16 free fermions in a polyomino of 13 squares

· A B C
D E F G
H I J ·
K L M ·

A to M are unit squares. Spinless fermions fill the lowest 16 levels λₙ of the continuum −∇² in their union, which has hard walls. Bound each level and the total energy. Which particle numbers close a shell?

Bounds, including those on the gaps between levels, are rounded outwards (lower ones down, upper ones up). Gaps and percentages come from the printed bounds.

With area 13, the Li–Yau bound on the sum is 2π×16²/13 ≥ 123.7. Cutting the region into rectangles, and freeing each side that isn't entirely wall, lowers every level. A rectangle's levels are π² times the sum of (half-waves/length)² along x and y:

piece | size | hard on | levels/π²
ABCEFG | 3×2 | right, top | (1/6)² + (1/4)² = 13/144; (1/2)² + (1/4)² = 5/16; (1/6)² + (3/4)² = 85/144; (5/6)² + (1/4)² = 109/144; (1/2)² + (3/4)² = 13/16; (5/6)² + (3/4)² = 181/144; (7/6)² + (1/4)² = 205/144; (1/6)² + (5/4)² = 229/144; too high: (1/2)² + (5/4)² = 29/16
D | 1×1 | left, top | (1/2)² + (1/2)² = 1/2; too high: (1/2)² + (3/2)² = 5/2
HIJKLM | 3×2 | left, right, bottom | (1/3)² + (1/4)² = 25/144; (2/3)² + (1/4)² = 73/144; (1/3)² + (3/4)² = 97/144; (2/3)² + (3/4)² = 145/144; 1 + (1/4)² = 17/16; 1 + (3/4)² = 25/16; (1/3)² + (5/4)² = 241/144; too high: (4/3)² + (1/4)² = 265/144

Hard partitions raise every level:

piece | size | levels/π²
AB | 2×1 | (1/2)² + 1 = 5/4; 1 + 1 = 2; too high: (3/2)² + 1 = 13/4
CG | 1×2 | 1 + (1/2)² = 5/4; 1 + 1 = 2; too high: 1 + (3/2)² = 13/4
DEFHIJKLM | 3×3 | (1/3)² + (1/3)² = 2/9; (1/3)² + (2/3)² = 5/9; (2/3)² + (1/3)² = 5/9; (2/3)² + (2/3)² = 8/9; (1/3)² + 1 = 10/9; 1 + (1/3)² = 10/9; (2/3)² + 1 = 13/9; 1 + (2/3)² = 13/9; (1/3)² + (4/3)² = 17/9; (4/3)² + (1/3)² = 17/9; 1 + 1 = 2; (2/3)² + (4/3)² = 20/9; (4/3)² + (2/3)² = 20/9; too high: 1 + (4/3)² = 25/9

Crouzeix–Raviart levels μₙ on triangles of diameter at most h give 1/λₙ ≤ 1/μₙ + (0.1893h)² (Liu). This proves λ₁₈ ≥ 21.9, which lets the Lehmann–Goerisch method turn 17 piecewise polynomial Ritz functions into lower bounds. Level by level, there are four lower bounds and two upper ones:

n | ≥ cut | ≥ enclosing 4×4 box | ≥ Liu | ≥ Lehmann | ≤ Ritz | ≤ partitioned
1 | 0.89 | 1.23 | 1.79 | 1.8030 | 1.8031 | 2.20
2 | 1.71 | 3.08 | 3.33 | 3.3507 | 3.3508 | 5.49
3 | 3.08 | 3.08 | 5.13 | 5.1788 | 5.1789 | 5.49
4 | 4.93 | 4.93 | 5.75 | 5.7865 | 5.7866 | 8.78
5 | 5.00 | 6.16 | 7.29 | 7.3511 | 7.3512 | 10.97
6 | 5.82 | 6.16 | 8.49 | 8.5792 | 8.5793 | 10.97
7 | 6.64 | 8.01 | 10.43 | 10.5426 | 10.5427 | 12.34
8 | 7.47 | 8.01 | 10.68 | 10.7832 | 10.7834 | 12.34
9 | 8.01 | 10.48 | 12.17 | 12.3147 | 12.3148 | 14.26
10 | 9.93 | 10.48 | 12.90 | 13.0686 | 13.0688 | 14.26
11 | 10.48 | 11.10 | 13.88 | 14.0780 | 14.0782 | 18.65
12 | 12.40 | 12.33 | 15.68 | 15.9209 | 15.9212 | 18.65
13 | 14.05 | 12.33 | 16.86 | 17.1129 | 17.1137 | 19.74
14 | 15.42 | 15.42 | 17.81 | 18.1043 | 18.1055 | 19.74
15 | 15.69 | 15.42 | 19.33 | 19.6662 | 19.6691 | 19.74
16 | 16.51 | 16.03 | 19.35 | 19.7391 | 19.7393 | 21.94

Below, bracketing sums the cut and partitioned columns, and the finer Liu row and the last row sum theirs. The other rows are separate runs. Rows with a polynomial degree use Lehmann–Goerisch and Ritz, on meshes that are plain or graded towards the re-entrant corners. Liu's totals are compared with the last upper bound.

method | size | total ≥ | total ≤ | gap/upper | time
bracketing | 3 and 3 pieces | 138 | 216 | 36% | –
Liu, h = 0.50 | 296 edges | 151.9 | – | 17% | 50 ms
Liu, h = 0.13 | 4928 edges | 180.8 | – | 1.4% | 0.7 s
degree 2 | 89 functions | no bound, as Ritz value 17 is 23.60 | 196.8 | – | 7 ms
degree 3 | 211 functions | 177.8 | 184.3 | 3.5% | 30 ms
degree 3, graded | 415 functions | 180.1 | 184.0 | 2.1% | 40 ms
degree 5, graded | 1771 functions | 183.3798 | 183.3866 | 0.0037% | 0.1 s

With λ₁₇ ≥ 20.8192, the lower bounds' mean spacing is 1.19. The widest proved gaps follow six particles (at least 1.96, or 1.6 spacings), eleven particles (at least 1.84, or 1.5 spacings) and two particles (at least 1.82, or 1.5 spacings). Even the narrowest, after 15 particles, is at least 0.070, so all 16 levels are simple.